Ising chain, with J₁, J₂, J₄, K, L and h

An infinite chain has spins σ = ±1. The energy is the sum over i of w = J₁σᵢ₋₁σᵢ + J₂σᵢ₋₂σᵢ + J₄σᵢ₋₄σᵢ + Kσᵢ₋₂σᵢ₋₁σᵢ + Lσᵢ₋₃σᵢ₋₁σᵢ − hσᵢ. Bound the least energy per site, E₀, over all sequences, for (J₁, J₂, J₄, K, L, h) = (1, −1, 2, −2, 2, 3), (7, 6, 3, −6, 1, 16) and (1, 2, 1, 1, 2, 1).

A sequence is a walk v → v′ on 16 states, the last four symbols, and w(x) is the cost of appending x. For any function u, u(v′) − u(v) telescopes, so E₀ ≥ min [w + u(v′) − u(v)] over all steps. Any cycle's mean cost is an upper bound, and the best u reaches the minimum mean cycle.

For (1, −1, 2, −2, 2, 3), no step is cheaper than appending + to −+−−, so E₀ ≥ −1 + 1 − 2 − 2 − 2 − 3 = −9. Howard's policy iteration chooses one step p from each state, at first the cheapest. It keeps the best cycle, reroutes the states that miss it, and solves u(v) = w − (cycle mean) + u(v′) along p. The next round takes the steps of least w + u(v′). The table gives each round's p, after rerouting, and its u.

v | w(+) | w(−) | p₁ | u₁ | p₂ | u₂
++++ | −1 | 1 | − | 2 | − | 0
+++− | −3 | 3 | + | −2 | + | −19/4
++−+ | 5 | −5 | − | −2 | − | −11/2
++−− | −5 | 5 | + | 2 | + | −3
+−++ | −5 | 5 | + | −2 | + | −5/2
+−+− | 1 | −1 | − | 0 | − | −17/4
+−−+ | 1 | −1 | − | 4 | + | −7/4
+−−− | −1 | 1 | + | −4 | + | −3
−+++ | −5 | 5 | + | 0 | + | −5/4
−++− | −7 | 7 | + | −6 | + | −35/4
−+−+ | 1 | −1 | − | 2 | − | −3/2
−+−− | −9 | 9 | + | −2 | + | −7
−−++ | −9 | 9 | + | −6 | + | −13/2
−−+− | −3 | 3 | + | 2 | + | −3/4
−−−+ | −3 | 3 | + | −6 | + | −23/4
−−−− | −5 | 5 | + | −8 | + | −7

Gaps are relative to the full range of the energy per site, from the minimum to the maximum mean cycle, 35/4.
Round 1: repeating (−+−+−) gives E₀ ≤ −3. The worst step, +−−+ → −−++, gives E₀ ≥ 1 − 6 − 4 = −9, a gap of 69%.
Round 2: repeating (−+−−++++) gives E₀ ≤ −15/4. Take u = u₂. Then no excess Δ = w + u(v′) − u(v) + 15/4 is negative:

v | u | Δ(+) | Δ(−)
++++ | 0 | 11/4 | 0
+++− | −19/4 | 0 | 17/2
++−+ | −11/2 | 47/4 | 0
++−− | −3 | 0 | 35/4
+−++ | −5/2 | 0 | 5/2
+−+− | −17/4 | 15/2 | 0
+−−+ | −7/4 | 0 | 15/4
+−−− | −3 | 0 | 3/4
−+++ | −5/4 | 0 | 21/4
−++− | −35/4 | 0 | 33/2
−+−+ | −3/2 | 15/4 | 0
−+−− | −7 | 0 | 67/4
−−++ | −13/2 | 0 | 21/2
−−+− | −3/4 | 0 | 1/2
−−−+ | −23/4 | 0 | 47/4
−−−− | −7 | 0 | 35/4

Δ vanishes along −+−− → +−−+ → −−++ → −+++ → ++++ → +++− → ++−+ → +−+− → −+−−, which repeats (++++−+−−), so E₀ = (K − 2J₄ − 3L − h)/4 = −15/4. No other cycle ties. A cheapest fault, …(++++−+−−) +++++−+−− (++++−+−−)…, pays 11/4 on ++++ → ++++. Now vary J₂ alone. As E₀ is concave, certificates at the crossings and limits (not shown) prove the whole table.

a ground state | E₀ | range
(+) | J₂ | J₂ ≤ −15/4
(++++−+−−) | −15/4 | −15/4 ≤ J₂ ≤ 13/4
(+−−) | (−8 − J₂)/3 | 13/4 ≤ J₂ ≤ 4
(+++−−) | (−8 − 3J₂)/5 | 4 ≤ J₂ ≤ 9
(++−−) | 2 − J₂ | J₂ ≥ 9

For (7, 6, 3, −6, 1, 16), no step is cheaper than appending + to −+−−, so E₀ ≥ −7 − 6 − 3 − 6 − 1 − 16 = −39.

v | w(+) | w(−) | p₁ | u₁ | p₂ | u₂ | p₃ | u₃ | p₄ | u₄
++++ | −5 | 5 | + | 0 | − | 0 | − | 0 | − | 0
+++− | −9 | 9 | + | −12 | − | −40/3 | − | −40/3 | − | −40/3
++−+ | −5 | 5 | + | −8 | + | 2 | − | −8 | − | −8
++−− | −33 | 33 | + | −44 | + | −92/3 | + | −92/3 | + | −92/3
+−++ | −7 | 7 | + | −8 | + | −4/3 | + | −4/3 | + | −4/3
+−+− | −7 | 7 | + | −16 | − | −64/3 | − | −64/3 | − | −64/3
+−−+ | −7 | 7 | + | −16 | + | −6 | + | −6 | + | −6
+−−− | −31 | 31 | + | −48 | + | −104/3 | + | −104/3 | + | −104/3
−+++ | −11 | 11 | + | −6 | + | −8/3 | + | −8/3 | + | −8/3
−++− | −15 | 15 | + | −18 | − | −22/3 | − | −22/3 | + | −44/3
−+−+ | −11 | 11 | + | −14 | + | −4 | + | −4 | + | −4
−+−− | −39 | 39 | + | −50 | + | −110/3 | + | −110/3 | + | −110/3
−−++ | −13 | 13 | + | −14 | + | −22/3 | + | −22/3 | + | −22/3
−−+− | −13 | 13 | + | −22 | − | −46/3 | − | −46/3 | − | −46/3
−−−+ | −13 | 13 | + | −22 | + | −12 | + | −12 | + | −12
−−−− | −37 | 37 | + | −54 | + | −122/3 | + | −122/3 | + | −122/3

Gaps are relative to the full range, 136/3.
Round 1: repeating (+) gives E₀ ≤ −5. The worst step, +−+− → −+−−, gives E₀ ≥ 7 − 50 + 16 = −27, a gap of 49%.
Round 2: repeating (−−++++) gives E₀ ≤ −25/3. The worst step, ++−+ → +−+−, gives E₀ ≥ 5 − 64/3 − 2 = −55/3, a gap of 22%.
Round 3: repeating (−−++++) gives E₀ ≤ −25/3. The worst step, −++− → ++−+, gives E₀ ≥ −15 − 8 + 22/3 = −47/3, a gap of 16%.
Round 4: repeating (−−++++) gives E₀ ≤ −25/3. Take u = u₄. Then no excess Δ = w + u(v′) − u(v) + 25/3 is negative:

v | u | Δ(+) | Δ(−)
++++ | 0 | 10/3 | 0
+++− | −40/3 | 14/3 | 0
++−+ | −8 | 10 | 0
++−− | −92/3 | 0 | 112/3
+−++ | −4/3 | 0 | 2
+−+− | −64/3 | 56/3 | 0
+−−+ | −6 | 0 | 6
+−−− | −104/3 | 0 | 100/3
−+++ | −8/3 | 0 | 26/3
−++− | −44/3 | 0 | 22/3
−+−+ | −4 | 0 | 2
−+−− | −110/3 | 0 | 148/3
−−++ | −22/3 | 0 | 14
−−+− | −46/3 | 20/3 | 0
−−−+ | −12 | 0 | 18
−−−− | −122/3 | 0 | 136/3

Δ vanishes along ++−− → +−−+ → −−++ → −+++ → ++++ → +++− → ++−−, which repeats (++++−−), so E₀ = (J₁ − J₂ − J₄ + K − L − h)/3 = −25/3. No other cycle ties. A cheapest fault, …(++++−−) +++++−− (++++−−)…, pays 10/3 on ++++ → ++++. Now vary J₂ alone.

a ground state | E₀ | range
(+) | J₂ − 11 | J₂ ≤ 13/4
(++++−+−−) | −31/4 | 13/4 ≤ J₂ ≤ 17/4
(++++−−) | (−19 − J₂)/3 | 17/4 ≤ J₂ ≤ 25/2
(+++−−) | (−15 − 3J₂)/5 | 25/2 ≤ J₂ ≤ 15
(++−−) | 3 − J₂ | J₂ ≥ 15

For (1, 2, 1, 1, 2, 1), no step is cheaper than appending − to ++++, so E₀ ≥ −1 − 2 − 1 − 1 − 2 + 1 = −6.

v | w(+) | w(−) | p₁ | u₁ | p₂ | u₂ | p₃ | u₃
++++ | 6 | −6 | − | −4 | − | −24/7 | − | −8/3
+++− | −2 | 2 | + | 0 | + | 0 | + | 2/3
++−+ | 0 | 0 | + | 0 | − | −4/7 | − | 0
++−− | −4 | 4 | + | −4 | + | −12/7 | + | −4/3
+−++ | 2 | −2 | − | −2 | − | −10/7 | − | −2/3
+−+− | 2 | −2 | − | −6 | − | −22/7 | − | −8/3
+−−+ | −4 | 4 | + | −2 | + | −2/7 | + | 0
+−−− | 0 | 0 | + | −2 | + | 2/7 | + | 2/3
−+++ | 4 | −4 | − | −2 | − | −10/7 | − | −2/3
−++− | −4 | 4 | + | −2 | + | −2 | + | −4/3
−+−+ | −2 | 2 | + | −2 | + | −6/7 | + | 0
−+−− | −6 | 6 | + | −6 | + | −26/7 | + | −10/3
−−++ | 0 | 0 | + | 0 | + | 8/7 | − | 4/3
−−+− | 0 | 0 | + | 0 | − | −8/7 | − | −2/3
−−−+ | −6 | 6 | + | −4 | + | −16/7 | + | −2
−−−− | −2 | 2 | + | −4 | + | −12/7 | + | −4/3

Gaps are relative to the full range, 26/3.
Round 1: repeating (+−+) gives E₀ ≤ −2. A worst step, ++−+ → +−+−, gives E₀ ≥ −6, a gap of 46%.
Round 2: repeating (+−−+++−) gives E₀ ≤ −18/7. The worst step, −−++ → −++−, gives E₀ ≥ −2 − 8/7 = −22/7, a gap of 6.6%.
Round 3: repeating (−−++−+) gives E₀ ≤ −8/3. Take u = u₃. Then no excess Δ = w + u(v′) − u(v) + 8/3 is negative:

v | u | Δ(+) | Δ(−)
++++ | −8/3 | 26/3 | 0
+++− | 2/3 | 0 | 8/3
++−+ | 0 | 2 | 0
++−− | −4/3 | 0 | 26/3
+−++ | −2/3 | 14/3 | 0
+−+− | −8/3 | 22/3 | 0
+−−+ | 0 | 0 | 6
+−−− | 2/3 | 0 | 2/3
−+++ | −2/3 | 14/3 | 0
−++− | −4/3 | 0 | 20/3
−+−+ | 0 | 0 | 2
−+−− | −10/3 | 0 | 38/3
−−++ | 4/3 | 2/3 | 0
−−+− | −2/3 | 10/3 | 0
−−−+ | −2 | 0 | 10
−−−− | −4/3 | 0 | 14/3

Δ vanishes along −+−− → +−−+ → −−++ → −++− → ++−+ → +−+− → −+−−, which repeats (++−+−−), so E₀ = (−J₁ − J₂ − J₄ − 2L)/3 = −8/3. No other cycle ties. A cheapest fault, …(++−+−−) +++−+−− (++−+−−)…, pays 2/3 on −−++ → −+++. Now vary h ≥ 0 alone.

a ground state | E₀ | range
(++−+−−) | −8/3 | 0 ≤ h ≤ 5/3
(+++−+−−) | (−17 − h)/7 | 5/3 ≤ h ≤ 4
(++−) | (−5 − h)/3 | 4 ≤ h ≤ 7
(++++−) | (1 − 3h)/5 | 7 ≤ h ≤ 17
(+) | 7 − h | h ≥ 17